Ground-state conditions on ⟨Z⟩ for the mixed-field Ising antiferromagnet on a modulated ruby lattice, J = (1, 0.5, 0.2), g = 2, h = 0.6

Spins 1/2 with Pauli matrices X, Y, Z sit on an infinite ruby lattice with a periodic pattern of couplings. Its 2D cell has six sites (A1 to A6), and A5(0,1) is A5 shifted by (0,1) cells. Each cell's twelve bonds form three symmetry classes:
class 1, J₁ = 1: A1–A5(0,1), A2–A3(−1,0), A4–A6 (making dimers)
class 2, J₂ = 0.5: A1–A3, A1–A6, A2–A4, A2–A5, A3–A6, A4–A5 (making triangles)
class 3, J₃ = 0.2: A1–A2, A3–A4(0,1), A5–A6(−1,0) (making dimers)
H = Σ J ZᵢZⱼ − h Σ Xᵢ − g Σ Zᵢ counts each bond once, with g = 2 and h = 0.6. Bound m, the mean of ⟨Z⟩ over the sites, from both sides, for every periodic state that has the least energy per site, e.

Bounds and ranges are rounded outwards (lower ends down, upper ends up), and a tiny safety margin can shift even round values. Widths and percentages come from the printed numbers.

Let z₁, z₂, z₃ be the means of ⟨ZZ⟩ over each class, x that of ⟨X⟩ over the sites and m that of ⟨Z⟩ over the sites. Then e = 0.5 z₁ + 0.5 z₂ + 0.1 z₃ − 0.6 x − 2m. A ground state is stationary, ⟨[H, O]⟩ = 0 for any local O. It is also stable, ⟨P†[H, P]⟩ ≥ 0, as no local operator P can lower its energy (Bratteli–Kishimoto–Robinson). Both conditions are linear in the state, so they survive averaging over symmetries.

Call A1 site 0 and its neighbours A5(0,1), A3, A6, A2 sites 1 to 4. Then
  [H, Z₀]/2i = 0.6 Y₀
  [H, Y₀]/2i = 2X₀ − 0.6 Z₀ − X₀Z₁ − 0.5 X₀Z₂ − 0.5 X₀Z₃ − 0.2 X₀Z₄
For P = aZ₀ + ibY₀, stability reads a²(0.6 x) + 2ab(0.6) + b²(2m + 0.6 x − z₁ − z₂ − 0.2 z₃) ≥ 0 for all real a and b. In particular a = ±b gives 1.2 x + 2m − z₁ − z₂ − 0.2 z₃ + 1.2 ≥ 0 and 1.2 x + 2m − z₁ − z₂ − 0.2 z₃ − 1.2 ≥ 0.
Stationarity of Y₀Z₁, with equivalent strings merged, is
  −x + 2⟨X₀Z₁⟩ + 0.6 ⟨Y₀Y₁⟩ − 0.6 z₁ − 0.5 ⟨X₀Z₁Z₂⟩ − 0.5 ⟨X₀Z₁Z₃⟩ − 0.2 ⟨X₀Z₁Z₄⟩ = 0.

Any state bounds e from above. These repeat a unit along the given cell vectors, perhaps with commuting or disjoint gates on top, so that interval arithmetic can evaluate them on the infinite lattice.
optimized unit | repeated by | e ≤
18 unentangled spins | (1,1) (1,−2) | −1.2980
six spins with 12 commuting gates exp(−iθSᶻSᶻ), one a bond, in local axes | (1,0) (0,1) | −1.3448
one 16-site and one 8-site cluster | (2,−2) (1,1) | −1.3435
one 16-site and one 2-site cluster joined by two 4-site and one 3-site gate | (1,1) (1,−2) | −1.3542

The matrix ⟨P†Q⟩ over any list of operators is positive semidefinite in every state. A ground state averaged over symmetries keeps its energy, so entries can be equated under translations and 6 point operations, and many vanish or coincide by spin symmetries and time reversal. Optimizing over the remaining entries, or moments, is a semidefinite program, whose dual certificate is verified in interval arithmetic. The list is centred on A1, with 1 included, and reach is the sum of an operator's sites' distances from the centre, in bonds. This positivity uses X, Y, Z to reach 2 (39); H's own bond strings to reach 6 (38); other Pauli strings on bonds to reach 2 (40). Stability uses X, Y, Z to reach 1 (15); bond strings to reach 1 (36). The equations come from those short products O of two listed operators whose commutator needs no new moment. Each row minimizes and maximizes m, and also e where no trial energy is assumed.
row | constraints | moments | equations | m | width, of the possible 2 | e | seconds for m
1 | positivity, and e at most the unentangled state's | 1162 | 0 | 0.311 to 0.761 | 23% | ≥ −1.3598 | 2
2 | positivity, and e at most the best trial state's | 1162 | 0 | 0.468 to 0.607 | 7.0% | ≥ −1.3598 | 1
3 | positivity and stationarity, with no trial state | 1162 | 61 | −0.990 to 0.692 | 84% | −1.3596 to 3.1428 | 1
4 | row 3, and stability for P on one site | 1162 | 61 | 0.459 to 0.588 | 6.5% | −1.3596 to −1.2897 | 1
5 | row 3, and stability for sums of one-site operators | 1162 | 61 | 0.484 to 0.573 | 4.5% | −1.3596 to −1.3237 | 2
6 | row 5, with bond strings in those sums | 1408 | 116 | 0.518 to 0.562 | 2.2% | −1.3595 to −1.3479 | 5
7 | row 6 without stationarity | 1408 | 0 | 0.506 to 0.566 | 3.0% | −1.3598 to −1.3451 | 5
8 | row 6, and e at most the best trial state's | 1408 | 116 | 0.522 to 0.561 | 2.0% | ≥ −1.3595 | 6
9 | row 8 with longer lists | 3595 | 426 | 0.526 to 0.560 | 1.7% | ≥ −1.3590 | 55

A row inherits any bound of a row whose constraints it includes, where that is tighter than its own solve gave. Row 9 takes X, Y, Z to reach 3 (75); H's own bond strings to reach 7 (62) for positivity and X, Y, Z to reach 2 (39) for stability. The trial energy alone (row 2) leaves a window of 0.139, stability and stationarity alone (row 6) leave 0.044, and together (row 8) they leave 0.039. With no wavefunction at all, the conditions prove e ≤ −1.3479, which beats the unentangled state but not the best one.

The rows' certificates aren't printed. Row 9 gives the best lower bound on e, and a trial state the best upper one. So −1.3590 ≤ e ≤ −1.3542, which is 0.0562 to 0.0610 below the unentangled state's −1.2980. Diagonalizing 12 sites with periods (1,0) (1,−2) gives an uncertified −1.3561.
The result is 0.526 ≤ m ≤ 0.560, from row 9. The unentangled state has 0.587, which is ruled out, and the best trial state has 0.557. Row 8 also bounds other symmetry-averaged means:
mean | proved range
z₁ | 0.076 to 0.161
z₂ | 0.130 to 0.215
z₃ | 0.133 to 0.278
ZZ on A1–A4 (2 steps apart) | 0.313 to 0.407
ZZ on A1–A5 (2 steps apart) | 0.227 to 0.390
ZZ on A1–A4(1,0) (3 steps apart) | 0.083 to 0.427

At other fields, row 6 needs no trial state to give:
h | m | e | width of e's range, relative to its lower end
0.2 | 0.415 to 0.605 | −1.0969 to −1.0577 | 3.6%
0.4 | 0.488 to 0.586 | −1.2187 to −1.1979 | 1.7%
0.8 | 0.518 to 0.538 | −1.5102 to −1.5033 | 0.46%
1 | 0.505 to 0.515 | −1.6676 to −1.6632 | 0.26%
1.4 | 0.469 to 0.473 | −1.9969 to −1.9947 | 0.11%